Counting the levels of the attractive Hellmann potential

In the continuum in three dimensions, H = −½∇² + V(r) in atomic units, with V(r) = −(1 + 10e^(−2r))/r. For E = −0.008, −0.014 and −0.03, limit the number N(ℓ) of levels below E with angular momentum ℓ, and the total Σ(2ℓ + 1)N(ℓ).

Limits and their constants are rounded outwards to the digits shown (lower ones down, upper ones up), before being turned into whole counts; bounds on q may have an extra margin. The tables' limits and the percentages come from the printed numbers.

In t = ln r, N(ℓ) counts the levels of −d²/dt² − q below −λ², where λ = ℓ + ½ and q = r²(E − V)/0.5. At E = −0.008, q = 2r − 0.016r² + 20r e^(−2r), which peaks at r ≈ 62 and vanishes at 125. As q ≤ 62.51 ≤ 8.5², only ℓ ≤ 7 can count (Hardy). Each nodal interval needs its own share of ∫q₊^p dt, where q₊ = max(q, 0) (Bargmann for p = 1, otherwise Glaser–Martin–Grosse–Thirring):
∫q₊ dt ≈ 135.00, times 1/2, gives N ≤ 67.51/λ
∫q₊² dt ≈ 5253.2, times 3/16, gives N ≤ 985.0/λ³
∫q₊⁴ dt ≈ 1.3952×10⁷, times 945/8192, gives N ≤ 1610000/λ⁷
∫√q₊ dt ≈ 29.657, times 2/π, gives N ≤ 18.89, as V is monotonic (Calogero–Cohn)
Solvable wells in t, with y ∝ r^b, give both limits. Morse's c + A(2y − y²) has ⌈(√A − √(λ² − c))/|b| − ½⌉ levels. A negative count means none. Interval arithmetic proves:
(a) Aimed at ℓ = 0, y = r/62 allows q ≥ 62(2y − y²), so N ≥ ⌈7.374 − λ⌉.
(b) Aimed at ℓ = 5, y = r/62 allows q ≤ 3.73 + 59(2y − y²), so N ≤ ⌈7.182 − √(λ² − 3.73)⌉ for λ² > 3.73.
(c) Aimed at ℓ = 0, y = (r/53)^(2/3) allows q ≤ 65(2y − y²), so N ≤ ⌈11.594 − 3λ/2⌉.
The table has the three integral limits that depend on λ, which are to be rounded down, and the lettered ones, which are to be rounded up. Then come the range that all the limits prove, Calogero and Cohn's included, and the true N from a validated node count.
ℓ | p=1 | p=2 | p=4 | (a) | (b) | (c) | proved | N
0 | 135.1 | 7880 | 207000000 | 6.87 | none | 10.85 | 7–11 | 9
1 | 45.1 | 292 | 94300 | 5.87 | none | 9.35 | 6–10 | 7
2 | 27.1 | 63.1 | 2640 | 4.87 | 5.60 | 7.85 | 5–6 | 5
3 | 19.3 | 22.98 | 251 | 3.87 | 4.27 | 6.35 | 4–5 | 4
4 | 15.1 | 10.9 | 43.1 | 2.87 | 3.12 | 4.85 | 3–4 | 3
5 | 12.3 | 5.93 | 10.6 | 1.87 | 2.04 | 3.35 | 2–3 | 2
6 | 10.4 | 3.59 | 3.29 | 0.87 | 0.98 | 1.85 | 1 | 1
7 | 9.01 | 2.34 | 1.21 | −0.13 | −0.06 | 0.35 | 0 | 0
The total, 145, is bracketed by 7 + 18 + 25 + 28 + 27 + 22 + 13 = 140 and 11 + 30 + 30 + 35 + 36 + 33 + 13 = 188. For ℓ ≤ 7, Bargmann alone allows 1070, and all the integrals 487. Numerically, as λ rises from ½, N drops at λ ≈ 0.81, 1.44, 1.94, 2.43, 3.41, 4.41, 5.41, 6.41 and 7.41. These have Σλ ≈ 33.67 and Σλ³ ≈ 979.2, which are 50% and 99% of their Lieb–Thirring limits, 67.51 and 985.0.

At E = −0.014, q = r(2 − 0.028r + 20e^(−2r)), which peaks at r ≈ 36 and vanishes at 71.4. As q ≤ 35.72 ≤ 6.5², only ℓ ≤ 5 can count. The integrals are about 81.429, 1745.4, 1488440 and 23.598, so N ≤ 40.72/λ, 327.3/λ³, 171800/λ⁷ and 15.03.
(a) Aimed at ℓ = 4, y = r/36 allows q ≥ −1.41 + 37(2y − y²), so N ≥ ⌈5.582 − √(λ² + 1.41)⌉.
(b) Aimed at ℓ = 0, y = r/33 allows q ≥ 33(2y − y²), so N ≥ ⌈5.244 − λ⌉.
(c) Aimed at ℓ = 4, y = r/36 allows q ≤ 3.8 + 32(2y − y²), so N ≤ ⌈5.157 − √(λ² − 3.8)⌉ for λ² > 3.8.
(d) Aimed at ℓ = 0, y = (r/28)^(2/3) allows q ≤ 0.03 + 42(2y − y²), so N ≤ ⌈9.222 − 3√(λ² − 0.03)/2⌉.
ℓ | p=1 | p=2 | p=4 | (a) | (b) | (c) | (d) | proved | N
0 | 81.5 | 2620 | 22000000 | 4.29 | 4.74 | none | 8.52 | 5–9 | 7
1 | 27.2 | 96.98 | 10100 | 3.66 | 3.74 | none | 6.99 | 4–7 | 5
2 | 16.3 | 20.95 | 282 | 2.81 | 2.74 | 3.60 | 5.49 | 3–4 | 3
3 | 11.7 | 7.64 | 26.8 | 1.88 | 1.74 | 2.26 | 3.98 | 2–3 | 2
4 | 9.05 | 3.60 | 4.60 | 0.92 | 0.74 | 1.11 | 2.48 | 1–2 | 1
5 | 7.41 | 1.97 | 1.13 | −0.05 | −0.26 | 0.02 | 0.98 | 0–1 | 0
The total, 60, is bracketed by 5 + 12 + 15 + 14 + 9 = 55 and 9 + 21 + 20 + 21 + 18 + 11 = 100.

At E = −0.03, q = r(2 − 0.06r + 20e^(−2r)), which peaks at r ≈ 17 and vanishes at 33.3. As q ≤ 16.67 ≤ 4.5², only ℓ ≤ 3 can count. The integrals are about 43.333, 414.77, 71483 and 17.656, so N ≤ 21.67/λ, 77.77/λ³, 8247/λ⁷ and 11.25.
(a) Aimed at ℓ = 2, y = r/17 allows q ≥ −1.52 + 18(2y − y²), so N ≥ ⌈3.742 − √(λ² + 1.52)⌉.
(b) Aimed at ℓ = 0, y = r/15 allows q ≥ 15(2y − y²), so N ≥ ⌈3.372 − λ⌉.
(c) Aimed at ℓ = 2, y = r/17 allows q ≤ 3.92 + 13(2y − y²), so N ≤ ⌈3.106 − √(λ² − 3.92)⌉ for λ² > 3.92.
(d) Aimed at ℓ = 0, y = (r/12)^(2/3) allows q ≤ 0.06 + 24(2y − y²), so N ≤ ⌈6.849 − 3√(λ² − 0.06)/2⌉.
ℓ | p=1 | p=2 | p=4 | (a) | (b) | (c) | (d) | proved | N
0 | 43.4 | 623 | 1060000 | 2.41 | 2.87 | none | 6.20 | 3–7 | 5
1 | 14.5 | 23.1 | 483 | 1.80 | 1.87 | none | 4.63 | 2–5 | 4
2 | 8.67 | 4.98 | 13.6 | 0.95 | 0.87 | 1.58 | 3.12 | 1–2 | 2
3 | 6.20 | 1.82 | 1.29 | 0.03 | −0.13 | 0.22 | 1.62 | 1 | 1
The total, 34, is bracketed by 3 + 6 + 5 + 7 = 21 and 7 + 15 + 10 + 7 = 39.

Where the rounded working above lands on a short decimal, the bound is taken one unit further out, to allow for the digits not shown.